One biased qubit and two modes with anisotropic and rotating-wave coupling

With Pauli matrices X, Y, Z and untruncated oscillators a and b, in units of a's quantum,
H = 0.25X + a†a + b†b + [(0.6X + 0.3iY)a† + h.c.] + [(X − iY)b† + h.c.].
Bound the ground energy E from below, by sums of squares and by constraints on the ground state's moments.

Bounds are rounded outwards (lower ones down, upper ones up). Gaps and percentages come from the printed numbers, unless stated otherwise.

H is real. A Ritz state with up to 12 quanta gives E ≤ −1.8923624, which is S ≈ 1.64 below the uncoupled level at −0.250. Dropping the squares A†A with A = 0.6X + 0.3iY + a and A†A with A = X − iY + b leaves −2.45 + 0.25X − 1.64Z, so E ≥ −4.1090, a gap of 1.4 S.

Any other squares A†A may be dropped too, if what remains acts on the qubit alone. Letting A combine a, a†, b, b† and qubit operators of the same symmetry gives −2.7232, closing 63% of that gap. Further terms in A, the best pair first, with the runners-up in brackets:
Zb and Zb†: −1.9711, 96% closed (in their place, the pair with Za would reach about −2.4766 and that with iYa −2.7058).
Xb and Xb†: −1.9532, 97% closed (in their place, the pair with iYb would reach about −1.9551 and that with Xa −1.9613).
Xa and Xa†: −1.9287, 98% closed (in their place, the pair with iYb would reach about −1.9362 and that with iYa −1.9447).
iYa and iYa†: −1.9188, 99% closed (in their place, the pair with iYb would reach about −1.9190 and that with Za −1.9206).

Pruned and rounded, such a certificate is H = R + Σ Qᵢⱼvᵢ†vⱼ, with Q positive semidefinite and given by its lower triangle:
v = (X, iY, Z, a, a†, b, b†, Zb, Zb†),
Q = [0.5; 0.13, 1.16; 0.06, 0.12, 0.1; 0.53, 0.22, −0.04, 0.95; 0.07, −0.08, 0.04, 0, 0.05; 0, −0.34, −0.08, 0, 0.01, 0.15; 0.07, 0.35, 0.08, −0.01, 0, −0.11, 0.15; −0.17, 0.57, −0.06, 0, −0.13, −0.13, 0.1, 0.55; 0.14, 0.36, 0.06, 0.13, 0, −0.1, 0.13, 0.11, 0.15].
Expanding reproduces H's terms with oscillators, for example:
Xa: 0.53 + 0.07 = 0.6
iYa: −0.22 − 0.08 = −0.3
Xb: 0.07 + 0.57 + 0.36 = 1
iYb: 0.17 + 0.14 + 0.34 + 0.35 = 1
a†a: 0.95 + 0.05 = 1
b†b: 0.15 + 0.15 + 0.55 + 0.15 = 1
b: −0.06 + 0.06 = 0
Za: −0.04 + 0.04 = 0
Zb: −0.08 + 0.08 = 0
ab: −0.01 + 0.01 = 0
What remains is R = −2.11 + 0.01X, whose lowest eigenvalue gives E ≥ −2.12. This short version closes 90% of the first gap.

Allowing every A that is linear in the oscillators is the same as minimizing ⟨H⟩ over moments of degree 2 with all ⟨A†A⟩ ≥ 0, and gives −1.9188. An eigenstate also has ⟨[H, O]⟩ = 0, which that optimum violates. Of the most violated cases, these four gain most, with shares from unrounded bounds:
[H, Xa] = −0.6 + 0.3Z − Xa − 0.6(Za² − Za†a) + 2(Zab − Zb†a) has the mean 0.18. Imposed alone, it closes 26% of what is left.
[H, iYa] = 0.3 − 0.6Z − iYa − 0.5Za − 1.2(Za² + Za†a) − 2(Zab + Zb†a) has the mean −0.25. Imposed alone, it closes 16% of what is left.
[H, Xb] = −1 − Z − Xb − 0.6(Zab − Za†b) + 2(Zb² − Zb†b) has the mean 0.19. Imposed alone, it closes 9.4% of what is left.
[H, Zb] = X − iY − 0.5iYb − Zb + 0.6(Xab − Xa†b) − 1.2i(Yab + Ya†b) − 2(Xb² − Xb†b) − 2i(Yb² + Yb†b) has the mean −0.17. Imposed alone, it closes 7.9% of what is left.
A ground state has ⟨O†[H, O]⟩ ≥ 0 as well, since O cannot lower its energy. The cases that limit the fourth moments are
O = a²: ⟨1.2Xa†²a + 0.6iYa†²a + 2a†²a²⟩ ≤ 0.
O = ab: ⟨Xa†b†a − iYa†b†a + 0.6Xa†b†b + 0.3iYa†b†b + 2a†b†ab⟩ ≤ 0.
O = b²: ⟨2Xb†²b − 2iYb†²b + 2b†²b²⟩ ≤ 0.

In the table O runs over the products whose commutator fits the degree, and ⟨Oᵢ†[H, Oⱼ]⟩ is a positive matrix.
constraints | moments | lower bound | gap/S | time
degree 2: squares | 32 | −1.9188 | 0.016 | 9 ms
and [H, O] | 32 | −1.8997 | 0.0045 | 9 ms
and O†[H, O] | 32 | −1.8997 | 0.0045 | 20 ms
degree 4: squares alone | 145 | −1.9188 | 0.016 | 60 ms
and O†[H, O] for O = a², ab, b² | 145 | −1.8944 | 0.0012 | 40 ms
and [H, O] | 145 | −1.89285 | 3.0e-4 | 50 ms
and O†[H, O] | 145 | −1.8923673 | 3.0e-6 | 0.1 s
Squares of degree 4 alone gain nothing, as their quartic terms cannot cancel. The solver's residuals are bounded with the ground state's ‖aᵏψ‖ ≤ 0.9ᵏ and ‖bᵏψ‖ ≤ 2ᵏ, which follow from taking those powers for O. Maximizing ⟨H⟩ under the last row's constraints gives E ≤ −1.8888 with no trial state.

With ⟨H⟩ held below the Ritz bound, the sixth row encloses these moments of the equal mixture of ground states:
moment | first row's optimum (uncertified) | proved
⟨X⟩ | −0.558 | [−0.75, −0.73]
⟨Xa⟩ | −0.442 | [−0.422, −0.417]
⟨iYa⟩ | 0.093 | [0.069, 0.072]
⟨Xb⟩ | −0.755 | [−0.756, −0.748]
⟨iYb⟩ | −0.348 | [−0.344, −0.337]
⟨a²⟩ | 0.237 | [0.229, 0.233]
⟨a†a⟩ | 0.250 | [0.240, 0.245]
⟨b†b⟩ | 0.764 | [0.77, 0.79]